Beyond T2 with three-electron density matrices: 1,3,4-thiadiazole (C₂H₂N₂S) with C1–H1 at 1.3 Å, (8e, 7o)

The model geometry is planar C2v, with these bond lengths in Å: C1–N1, C2–N2 1.28; each C–S 1.74; N1–N2 1.32; C1–H1, C2–H2 1.07. Angles: C2–S–C1 85°, H1–C1–S 122°. From there C1–H1 is set to 1.3 Å, the pieces moving rigidly. H is the Coulomb Hamiltonian of 8 electrons in the 7 natural orbitals of a ¹A′ CASSCF/6-31G solution, with 18 inner orbitals (17 a′, 1 a″) kept full. This finite model is defined by its integrals in double precision, and its lower bounds say nothing about the continuum.

Orbitals (Cs labels; main atomic weights):
1 (a″): π(C–S); S 3p 85%
2 (a′): σ(C1–H1); H1 1s 43%, C1 2p 38%
3 (a″): π(C–N, N–N); N2 2p 39%, N1 2p 38%
4 (a″): π(C–N); C1 2p 33%, C2 2p 32%, N1 2p 18%
5 (a″): π*(C–N, C–S); C1 2p 34%, C2 2p 29%, N1 2p 13%
6 (a″): π*(C–N, N–N); N2 2p 34%, N1 2p 31%, C2 2p 20%
7 (a′): σ*(C1–H1); H1 1s 56%, C1 2p 24%

The determinant Φ with occupations |2222000⟩ lies at −583.0702 hartree. E is H's lowest singlet eigenvalue, in millihartree (mEh) from there, and −E will be called the correlation energy. How much of the gap that the two-electron conditions leave do the four three-electron conditions close, and which of them matter?

Energy bounds are rounded outwards (lower ones down, upper ones up). The gaps and percentages that follow come from the printed numbers.

⟨H⟩ is linear in the one- and two-electron density matrices (the moments), so its minimum under conditions that every state obeys is a lower bound, here certified in interval arithmetic. The minimizing moments are called the optimum. With annihilators a, occupations n = a†a and their total N, ⟨B†B⟩ ≥ 0 for any linear combination B of monomials aa (D), a†a† (Q) or a†a (G). For aaa (T1) or a†aa (T2), the three-electron terms cancel in ⟨B†B + BB†⟩ ≥ 0. The moments are spin-invariant, and obey the sum rules ⟨X(N − 8)⟩ = ⟨XS_z⟩ = 0 for X = 1 or a†a.

Full CI (260 ¹A′ functions) gives a state Ψ with the leading weights |2222000⟩ 0.899, |2211110⟩ 0.033, |2220200⟩ 0.022, |2022002⟩ 0.015, |2202020⟩ 0.010, |2220020⟩ 0.0079. Ψ proves E ≤ −92.3999 and is numerically exact, so a lower bound's gap to that is its own slack. With two-electron moments alone:
conditions | E ≥ | gap | gap over −E | seconds
DQG | −100.22 | 7.8201 | 8.5% | 0.3
DQG+T1 | −93.842 | 1.4421 | 1.6% | 0.6
DQG+T1+T2 | −92.5537 | 0.1538 | 0.17% | 3.7

T1 and T2 each ask only that a sum of two squares be positive. With three-electron moments as further unknowns, each square can be held positive alone: ⟨B†B⟩ ≥ 0 for B of type aaa (D3) and a†a†a† (Q3), which add up to T1, and a†aa (E3) and a†a†a (F3), which add up to T2. The sum rules, now also with X = a†a†aa, tie the 56 electron triples to the 28 pairs. The unknowns grow from 365 to 3,903, and the new conditions are matrices of these sizes, by spatial symmetry.
operators | a′ | a″
D3, Q3, spin 1/2 | 52 | 60
D3, Q3, spin 3/2 | 20 | 15
E3, F3, spin 1/2 | 158 | 185
E3, F3, spin 3/2 | 72 | 75

Each line below adds some of them to DQG+T1+T2. An eigenvalue is the least value of a condition's mean square over B with coefficients of norm 1, and the last column has those below −10⁻⁵ of the conditions left out, at the optimum found. That optimum is uncertified. Its three-electron moments do not enter ⟨H⟩ and need not be unique, so one violated inequality can sometimes be mended at no cost, even where the whole condition cannot.
added | E ≥ | gap over −E | share of the DQG+T1+T2 gap closed | seconds | eigenvalues
D3 and Q3 | −92.5509 | 0.16% | 1.8% | 55 | E3 −0.0016, F3 −0.0016
E3 | −92.4611 | 0.066% | 60% | 77 | Q3 −0.00064, F3 −0.00094
F3 | −92.4100 | 0.011% | 93% | 77 | D3 −0.00054, Q3 −0.00001, E3 −0.00069
E3 and F3 | −92.4033 | 0.0037% | 98% | 91 | –
all four | −92.4028 | 0.0031% | 98% | 99 | –

With D3 and Q3, the optimum violates F3, for example on orbitals 2 [σ(C1–H1)], 3 [π(C–N, N–N)] and 7 [σ*(C1–H1)]. Take B₁ = a†₃↑a†₇↑a₂↓ and B₂ = a†₂↑a†₃↑a₇↓.
rounded mean of | Ψ | optimum
B₁†B₁ = n₂↓(1−n₃↑)(1−n₇↑) = n₂↓ − n₂↓n₃↑ − n₂↓n₇↑ + n₂↓n₃↑n₇↑ | 0.03140 | 0.03139
B₂†B₂ = (1−n₂↑)(1−n₃↑)n₇↓ | 0.00055 | 0.00034
B₁†B₂ = (1−n₃↑)a†₂↑a†₂↓a₇↓a₇↑ | −0.00410 | −0.00407
In the last column the cross term's size exceeds the Cauchy–Schwarz limit √(0.03139×0.00034) = 0.00327. For B = B₁ + 6B₂, ⟨B†B⟩ = 0.03139 + 36×0.00034 − 12×0.00407 = −0.00521, against 0.00200 in Ψ. T2 lets this pass, because the optimum's ⟨BB†⟩ is about 33, which makes up for it. Imposing this 2×2 block alone gains next to nothing.

With E3, the optimum violates F3, for example on orbitals 1 [π(C–S)], 2 [σ(C1–H1)] and 3 [π(C–N, N–N)]. Take B₁ = a†₂↑a†₃↑a₁↓ and B₂ = a†₁↑a†₃↑a₂↓.
rounded mean of | Ψ | optimum
B₁†B₁ = n₁↓(1−n₂↑)(1−n₃↑) = n₁↓ − n₁↓n₂↑ − n₁↓n₃↑ + n₁↓n₂↑n₃↑ | 0.00058 | 0.00054
B₂†B₂ = (1−n₁↑)n₂↓(1−n₃↑) | 0.00002 | 0.00007
B₁†B₂ = −(1−n₃↑)a†₁↑a†₁↓a₂↓a₂↑ | −0.00001 | 0.00036
In the last column the cross term's size exceeds the Cauchy–Schwarz limit √(0.00054×0.00007) = 0.00019. For B = B₁ − 2B₂, ⟨B†B⟩ = 0.00054 + 4×0.00007 − 4×0.00036 = −0.00062, against 0.00070 in Ψ. T2 lets this pass, because the optimum's ⟨BB†⟩ is about 0.075, which makes up for it. Imposing this 2×2 block alone gains next to nothing.

With F3, the optimum violates E3, for example on orbitals 2 [σ(C1–H1)], 4 [π(C–N)], 5 [π*(C–N, C–S)], 6 [π*(C–N, N–N)] and 7 [σ*(C1–H1)]. Take B₁ = a†₅↓a₂↓a₂↑, B₂ = n₄↓a₄↑, B₃ = a†₅↓a₇↓a₇↑ and B₄ = a†₄↓a₆↓a₆↑.
rounded mean of | Ψ | optimum
B₁†B₁ = n₂↑n₂↓(1−n₅↓) = n₂↑n₂↓ − n₂↑n₂↓n₅↓ | 0.93430 | 0.93428
B₂†B₂ = n₄↑n₄↓ | 0.92941 | 0.92938
B₃†B₃ = (1−n₅↓)n₇↑n₇↓ | 0.01534 | 0.01534
B₄†B₄ = (1−n₄↓)n₆↑n₆↓ | 0.00972 | 0.00972
B₁†B₂ = n₄↓a†₂↑a†₂↓a₅↓a₄↑ | 0.00003 | 0.00003
B₁†B₃ = (1−n₅↓)a†₂↑a†₂↓a₇↓a₇↑ | −0.11955 | −0.11953
B₁†B₄ = a†₂↑a†₂↓a₅↓a†₄↓a₆↓a₆↑ = −a†₂↑a†₂↓a†₄↓a₆↓a₆↑a₅↓ | 0.00085 | 0.00085
B₂†B₃ = n₄↓a†₄↑a†₅↓a₇↓a₇↑ | 0.00003 | 0.00001
B₂†B₄ = a†₄↑a†₄↓a₄↓a†₄↓a₆↓a₆↑ = a†₄↑a†₄↓a₆↓a₆↑ | −0.08819 | −0.08818
B₃†B₄ = a†₇↑a†₇↓a₅↓a†₄↓a₆↓a₆↑ = −a†₄↓a†₇↑a†₇↓a₆↓a₆↑a₅↓ | −0.00013 | 0.00028
For B = 4B₁ − B₂ + 31B₃ − 9B₄, the last column gives ⟨B†B⟩ = 16×0.93428 + 0.92938 + 961×0.01534 + 81×0.00972 − 8×0.00003 − 248×0.11953 − 72×0.00085 − 62×0.00001 − 18×0.08818 − 558×0.00028 = −0.04206, against 0.18069 in Ψ. T2 lets this pass, because the optimum's ⟨BB†⟩ is about 117, which makes up for it. Imposing this 4×4 block alone gains next to nothing.

The optima can be compared with Ψ. In this selection, n with no arrow counts both spins, and S is an orbital's spin.
rounded mean of | Ψ | all four | DQG+T1+T2 | DQG
n₁ | 1.995 | 1.995 | 1.994 | 1.990
n₂ | 1.963 | 1.963 | 1.963 | 1.960
n₃ | 1.935 | 1.935 | 1.935 | 1.929
n₄ | 1.898 | 1.898 | 1.897 | 1.893
n₅ | 0.096 | 0.096 | 0.096 | 0.107
n₆ | 0.077 | 0.077 | 0.077 | 0.081
n₇ | 0.036 | 0.036 | 0.037 | 0.040
a†₅↑a†₅↓a₄↓a₄↑ | −0.146 | −0.146 | −0.146 | −0.145
a†₇↑a†₇↓a₂↓a₂↑ | −0.126 | −0.126 | −0.126 | −0.131
a†₆↑a†₆↓a₃↓a₃↑ | −0.102 | −0.102 | −0.102 | −0.120
S₃·S₄ | −0.021 | −0.021 | −0.021 | −0.016
S₅·S₆ | −0.021 | −0.021 | −0.021 | −0.013

So −92.4028 ≤ E ≤ −92.3999. The three-electron conditions divide the gap by about 0.1538/0.0029 = 53, for 27 times the run time.